From D towards DQG, one inequality at a time: the 2-borylallyl radical (C₃H₆B) with C–C at 1.7 Å, (7e, 8o)

The model geometry is planar C2v, with these bond lengths in Å: C1–C2, C2–C3 1.39; B–C2 1.56; C1–H1, C3–H5 1.08; C1–H2, C3–H6 1.07; B–H3, B–H4 1.17. Angles: C1–C2–B 120°, H3–B–C2 120°, H1–C1–C2 122°, H2–C1–C2 121°. Dihedral: H1–C1–C2–B 180°. From there C1–C2 and C2–C3 are set to 1.7 Å, the pieces moving rigidly. H is the Coulomb Hamiltonian of 7 electrons in the 8 natural orbitals of a ²A₂ CASSCF/6-31G solution, with 11 inner orbitals (7 a₁, 4 b₂) kept full. This finite model is defined by its integrals in double precision, and its lower bounds say nothing about the continuum.

Orbitals (C2v labels; main atomic weights; outer means beyond the valence shells):
1 (a₁): σ(C–C); C1/C3 2p 38%, C2 2p 28%, C2 2s 24%
2 (b₂): σ(C–C); C2 2p 45%, C1/C3 2p 41%
3 (b₁): π(C–C, B–C); C2 2p 48%, C1/C3 2p 45%
4 (a₂): nonbonding π; C1/C3 2p 99%
5 (b₁): π*(C–C); C1/C3 2p 55%, C2 2p 39%
6 (a₁): σ*(C–C); C1/C3 2p 33%, C2 2s 28%, C2 2p 19%
7 (b₂): σ*(C–C); C2 2p 52%, C1/C3 2p 28%
8 (b₁): partly outer C2 p

The determinant Φ with occupations |22210000⟩ and unpaired spins up lies at −141.5190 hartree. E is H's lowest doublet eigenvalue, in millihartree (mEh) from there, and −E will be called the correlation energy. Starting from the D lower bound, how much does each short violated inequality of type Q or G buy?

Energy bounds are rounded outwards (lower ones down, upper ones up). The gaps and percentages that follow come from the printed numbers.

⟨H⟩ is linear in the one- and two-electron density matrices (the moments), so its minimum under conditions that every state obeys is a lower bound, here certified in interval arithmetic. The minimizing moments are called the optimum. With annihilators a, occupations n = a†a and their total N, ⟨B†B⟩ ≥ 0 for any linear combination B of monomials aa (D), a†a† (Q) or a†a (G). With S_z = S = 1/2, the sum rules are ⟨X(N↑ − 4)⟩ = ⟨X(N↓ − 3)⟩ = ⟨XS₊⟩ = 0 for X = 1 or a†a.

Full CI (582 ²A₂ functions) gives a state Ψ with the leading weights |22210000⟩ 0.809, |22111000⟩ 0.092, |22012000⟩ 0.037, |11210110⟩ 0.0085, |21111010⟩ 0.0082, |12111100⟩ 0.0080 and occupations 1.959, 1.952, 1.799, 0.996, 0.199, 0.050, 0.038, 0.006. Ψ proves E ≤ −149.17 and is numerically exact, so a lower bound's gap to that is its own slack. D gives E ≥ −2909.0, a gap of 1850% of the correlation energy, and DQG gives E ≥ −163.01 (9.3%, in 0.4 s). Each step below finds a few monomials that expose a violation in the last optimum, imposes the condition on all their combinations (a small block of its matrix), and minimizes again. Progress is given as a share of the way from D to DQG. Moments are uncertified, and those of the D optimum include the occupations 3.179, 3.347, 0.005, 0.005, 0.000, 0.316, 0.148, 0.000.

Step 1. The optimum violates G on orbitals 1, 2 [σ(C–C)]. For B = a†₂↑a₁↑, B†B = n₁↑(1−n₂↑) = n₁↑ − n₁↑n₂↑ has the mean 0.022 in Ψ, but −3.412 in that optimum. Then E ≥ −2525.7, up by 383.3, and 14% of the way.

Step 2. The optimum violates G on orbitals 1, 2 [σ(C–C)]. Take B₁ = a†₁↓a₂↑ and B₂ = a†₂↓a₁↑.
rounded mean of | Ψ | after step 1
B₁†B₁ = (1−n₁↓)n₂↑ = n₂↑ − n₁↓n₂↑ | 0.015 | 0.337
B₂†B₂ = n₁↑(1−n₂↓) = n₁↑ − n₁↑n₂↓ | 0.019 | 0.079
B₁†B₂ = a†₂↑a₁↓a†₂↓a₁↑ = −a†₂↑a†₂↓a₁↓a₁↑ | −0.006 | 2.286
In the last column the cross term's size exceeds the Cauchy–Schwarz limit √(0.337×0.079) = 0.163. For B = B₁ − B₂, ⟨B†B⟩ = 0.337 + 0.079 − 2×2.286 = −4.156, against 0.046 in Ψ. Then E ≥ −2284.8, up by 240.9, and 23% of the way.

Step 3. The optimum violates G on orbitals 1, 2 [σ(C–C)], 3 [π(C–C, B–C)] and 4 [nonbonding π]. Take B₁ = a†₄↑a₃↑ and B₂ = a†₁↑a₂↑.
rounded mean of | Ψ | after step 2
B₁†B₁ = n₃↑(1−n₄↑) = n₃↑ − n₃↑n₄↑ | 0.073 | 0.587
B₂†B₂ = (1−n₁↑)n₂↑ = n₂↑ − n₁↑n₂↑ | 0.019 | −0.196
B₁†B₂ = a†₃↑a₄↑a†₁↑a₂↑ = a†₁↑a†₃↑a₄↑a₂↑ | −0.001 | 1.795
The last column's −0.196 for B₂ is already impossible, and the cross term makes it worse. For B = B₁ − B₂, ⟨B†B⟩ = 0.587 − 0.196 − 2×1.795 = −3.199, against 0.094 in Ψ. Then E ≥ −2250.7, up by 34.1, and 24% of the way.

Step 4. The optimum violates G on orbitals 1 [σ(C–C)] and 4 [nonbonding π]. For B = a†₁↑a₄↑, B†B = (1−n₁↑)n₄↑ = n₄↑ − n₁↑n₄↑ has the mean 0.018 in Ψ, but −1.401 in that optimum. Then E ≥ −2151.0, up by 99.7, and 28% of the way.

Step 5. The optimum violates G on orbitals 1, 2 [σ(C–C)], 3 [π(C–C, B–C)] and 4 [nonbonding π]. Take B₁ = a†₁↑a₃↓ and B₂ = a†₂↑a₄↓.
rounded mean of | Ψ | after step 4
B₁†B₁ = (1−n₁↑)n₃↓ = n₃↓ − n₁↑n₃↓ | 0.012 | 0.126
B₂†B₂ = (1−n₂↑)n₄↓ = n₄↓ − n₂↑n₄↓ | 0.003 | −0.065
B₁†B₂ = a†₃↓a₁↑a†₂↑a₄↓ = −a†₂↑a†₃↓a₄↓a₁↑ | 0.002 | −1.377
The last column's −0.065 for B₂ is already impossible, and the cross term makes it worse. For B = B₁ + B₂, ⟨B†B⟩ = 0.126 − 0.065 − 2×1.377 = −2.693, against 0.019 in Ψ. Then E ≥ −1994.8, up by 156.2, and 33% of the way.

Step 6. The optimum violates G on orbitals 1, 2 [σ(C–C)], 3 [π(C–C, B–C)] and 4 [nonbonding π]. Take B₁ = a†₂↓a₃↑ and B₂ = a†₁↓a₄↑.
rounded mean of | Ψ | after step 5
B₁†B₁ = (1−n₂↓)n₃↑ = n₃↑ − n₂↓n₃↑ | 0.019 | 0.031
B₂†B₂ = (1−n₁↓)n₄↑ = n₄↑ − n₁↓n₄↑ | 0.017 | −0.209
B₁†B₂ = a†₃↑a₂↓a†₁↓a₄↑ = −a†₁↓a†₃↑a₄↑a₂↓ | 0.004 | −1.093
The last column's −0.209 for B₂ is already impossible, and the cross term makes it worse. For B = B₁ + B₂, ⟨B†B⟩ = 0.031 − 0.209 − 2×1.093 = −2.364, against 0.044 in Ψ. Then E ≥ −1890.4, up by 104.4, and 37% of the way.

Step 7. The optimum violates G on orbitals 2 [σ(C–C)] and 4 [nonbonding π]. For B = a†₂↓a₄↑, B†B = (1−n₂↓)n₄↑ = n₄↑ − n₂↓n₄↑ has the mean 0.019 in Ψ, but −0.850 in that optimum. Then E ≥ −1864.7, up by 25.7, and 38% of the way.

Step 8. The optimum violates G on orbitals 1, 2 [σ(C–C)], 4 [nonbonding π] and 5 [π*(C–C)]. Take B₁ = a†₂↑a₅↑ and B₂ = a†₁↑a₄↑.
rounded mean of | Ψ | after step 7
B₁†B₁ = (1−n₂↑)n₅↑ = n₅↑ − n₂↑n₅↑ | 0.006 | 0.176
B₂†B₂ = (1−n₁↑)n₄↑ = n₄↑ − n₁↑n₄↑ | 0.018 | 0.000
B₁†B₂ = a†₅↑a₂↑a†₁↑a₄↑ = −a†₁↑a†₅↑a₄↑a₂↑ | 0.001 | −0.977
In the last column B₂ has a mean square of about zero, which by Cauchy–Schwarz leaves no room for such a cross term. For B = B₁ + B₂, ⟨B†B⟩ = 0.176 + 0.000 − 2×0.977 = −1.778, against 0.026 in Ψ. Then E ≥ −1800.3, up by 64.4, and 40% of the way.

Step 9. The optimum violates G on orbital 2 [σ(C–C)]. For B = a†₂↑a₂↓, B†B = (1−n₂↑)n₂↓ = n₂↓ − n₂↑n₂↓ has the mean 0.013 in Ψ, but −0.733 in that optimum. Then E ≥ −1773.3, up by 27.0, and 41% of the way.

Step 10. The optimum violates G on orbitals 1 [σ(C–C)] and 4 [nonbonding π]. For B = a†₁↑a₄↓, B†B = (1−n₁↑)n₄↓ = n₄↓ − n₁↑n₄↓ has the mean 0.001 in Ψ, but −0.856 in that optimum. Then E ≥ −1754.1, up by 19.2, and 42% of the way.

Some later steps, taken in the same way:
step | type | the block's lowest eigenvalue | E ≥ | of the way | gap over −E
15 | Q | −0.68 | −1506.9 | 51% | 910%
20 | G | −0.63 | −1429.0 | 54% | 858%
30 | G | −0.36 | −1310.1 | 58% | 778%
40 | Q | −0.28 | −1231.5 | 61% | 726%

At step 10, withdrawing the block of step 1, 2, 3, 4, 5, 6, 7, 8, 9 or 10 would cost 2.8, 265.1, 125.1, under 0.1, 150.8, 150.6, 5.3, 63.3, 37.5 or 19.2 mEh. After step 40, the whole matrices still have an eigenvalue of −0.57 in Q and −2.4 in G.